A massless particle in a sum of two powers: local-energy bounds for a nonlocal operator

In the continuum in three dimensions (ħ = c = 1), H = |p| + V(r), where |p| = √(−∇²) and V = r^(3/2) + 4√r. Bound the lowest level E for ℓ = 0, ℓ = 1 and ℓ = 3. Gaps are relative to the kinetic energy.

Bounds are rounded outwards (lower ones down, upper ones up). Gaps come from the printed numbers.

Dividing out r^ℓ turns each sector into the radial problem in D = 3 + 2ℓ dimensions. The kernel of |p| is negative off the diagonal, so Barta's inequality survives: E ≥ inf L, with L = V + (|p|ψ)/ψ, for any positive ψ. Take ψ = z^h Q(z), with z = a²/(a² + r²), h = (D + 1)/2 and a polynomial Q. Since z^h is the Poisson kernel, |p| acts on it by a derivative in a, and further derivatives give |p|z^(h+j) = z^h Tⱼ(z)/a, with T₀ = 2hz − 1 and Tⱼ₊₁ = Tⱼ + [Tⱼ/2 − (1 − z)(hTⱼ + zTⱼ′)]/(h + j). For each number of terms, a is chosen anew and linear programs choose Q, which is rounded to integers, and interval arithmetic proves each infimum. The tables show L at a few radii, the Ritz upper bound from the same functions, and the gap between the two bounds.

For ℓ = 0, D = 3, and the recursion starts with T₀ = −1 + 4z, T₁ = −1/4 − 2z + 6z², T₂ = −1/8 − z/2 − 3z² + 8z³ and T₃ = −5/64 − z/4 − 3z²/4 − 4z³ + 10z⁴.
- a = 0.6 and Q = 1 give L = V + (−5 + 20z)/3 ≥ 5, tightest at r ≈ 0 and 0.84. This ψ has ⟨|p|⟩ = 5/2 and ⟨V⟩ ≈ 3.1494.
- a = 0.5 and Q = 28 − 41z + 21z² give L = V + (−163 + 1468z − 2472z² + 1344z³)/(4Q) ≥ 5.45, tightest at r ≈ 0.31 and 0.83.
- a = 0.6 and Q = 2 + 123z − 441z² + 710z³ − 561z⁴ + 177z⁵ give L ≥ 5.535, tightest at r ≈ 0.28, 0.56 and 1.0.
- With two or four terms the search removed under 15% of the error, so no bound is listed.
terms | L(0.1) | L(0.3) | L(0.6) | L(1.2) | L(3) | lower | upper | gap | lower bound's time
1 | 6.12 | 6.02 | 5.23 | 5.36 | 10.71 | 5 | 5.650 | 30% | 7 ms
3 | 6.23 | 5.46 | 5.53 | 5.75 | 10.96 | 5.45 | 5.608 | 7.2% | 0.2 s
6 | 6.150 | 5.542 | 5.538 | 5.561 | 8.759 | 5.535 | 5.5802 | 2.1% | 0.3 s
With up to eight terms Ritz reaches 5.5802, which leaves a gap of 2.1% of the kinetic energy, itself about 2.18.

For ℓ = 1, D = 5, and the recursion starts with T₀ = −1 + 6z, T₁ = −1/6 − 2z + 8z², T₂ = −1/16 − 3z/8 − 3z² + 10z³ and T₃ = −1/32 − 3z/20 − 3z²/5 − 4z³ + 12z⁴.
- a = 0.8 and Q = 1 give L = V + (−5 + 30z)/4 ≥ 6.25, tightest at r = 0. This ψ has ⟨|p|⟩ = 25/8 and ⟨V⟩ ≈ 3.9845.
- a = 0.8 and Q = 2 + z give L = V + (−65 + 300z + 240z²)/(24Q) ≥ 6.53, tightest at r ≈ 1.0.
- a = 0.6 and Q = 4 − 8z + 5z² give L = V + (−715 + 9150z − 18960z² + 12000z³)/(144Q) ≥ 6.86, tightest at r ≈ 1.1.
- a = 0.8 and Q = 8 + 17z − 46z² + 28z³ give L = V + (−530 + 1623z + 15432z² − 34320z³ + 20160z⁴)/(48Q) ≥ 6.971, tightest at r ≈ 0.51 and 1.0.
- a = 0.8 and Q = 1 + 26558z − 87570z² + 131119z³ − 98769z⁴ + 30648z⁵ give L ≥ 7.017, tightest at r ≈ 0, 0.48 and 0.91.
terms | L(0.15) | L(0.4) | L(0.8) | L(2) | L(4) | lower | upper | gap | lower bound's time
1 | 7.60 | 7.53 | 6.79 | 8.27 | 15.04 | 6.25 | 7.110 | 30% | 9 ms
2 | 7.91 | 7.67 | 6.71 | 8.11 | 14.91 | 6.53 | 7.086 | 20% | 0.2 s
3 | 10.15 | 6.94 | 6.97 | 8.32 | 15.05 | 6.86 | 7.074 | 7.5% | 0.3 s
4 | 7.967 | 7.050 | 7.013 | 8.277 | 14.916 | 6.971 | 7.0576 | 3.0% | 0.3 s
6 | 7.787 | 7.034 | 7.019 | 7.866 | 12.724 | 7.017 | 7.0542 | 1.3% | 0.6 s
With up to eight terms Ritz reaches 7.0540, which leaves a gap of 1.3% of the kinetic energy, itself about 2.84.

For ℓ = 3, D = 9, and the recursion starts with T₀ = −1 + 10z, T₁ = −1/10 − 2z + 12z², T₂ = −1/40 − z/4 − 3z² + 14z³ and T₃ = −1/112 − z/14 − 3z²/7 − 4z³ + 16z⁴.
- a = 1 and Q = 1 give L = V + (−1 + 10z) ≥ 8.75, tightest at r ≈ 1.3. This ψ has ⟨|p|⟩ = 9/2 and ⟨V⟩ ≈ 4.7963.
- a = 1 and Q = 19 − 34z + 18z² give L = V + (−321 + 5070z − 9240z² + 5040z³)/(20Q) ≥ 9.1, tightest at r ≈ 0.70 and 1.1.
- a = 1 and Q = 1 + 36396z − 136173z² + 211256z³ − 155988z⁴ + 45437z⁵ give L ≥ 9.151, tightest at r ≈ 0.51, 0.78 and 1.2.
- With two or four terms the search removed under 15% of the error, so no bound is listed.
terms | L(0.2) | L(0.6) | L(1.2) | L(2.5) | L(6) | lower | upper | gap | lower bound's time
1 | 10.49 | 9.92 | 8.79 | 10.66 | 23.77 | 8.75 | 9.297 | 14% | 10 ms
3 | 10.212 | 9.122 | 9.107 | 11.014 | 23.97 | 9.1 | 9.1976 | 2.5% | 0.3 s
6 | 9.812 | 9.155 | 9.152 | 10.467 | 21.75 | 9.151 | 9.1785 | 0.71% | 0.6 s
With up to eight terms Ritz reaches 9.1783, which leaves a gap of 0.71% of the kinetic energy, itself about 3.85.

The step from ℓ = 0 to ℓ = 1 is between 1.436 and 1.519.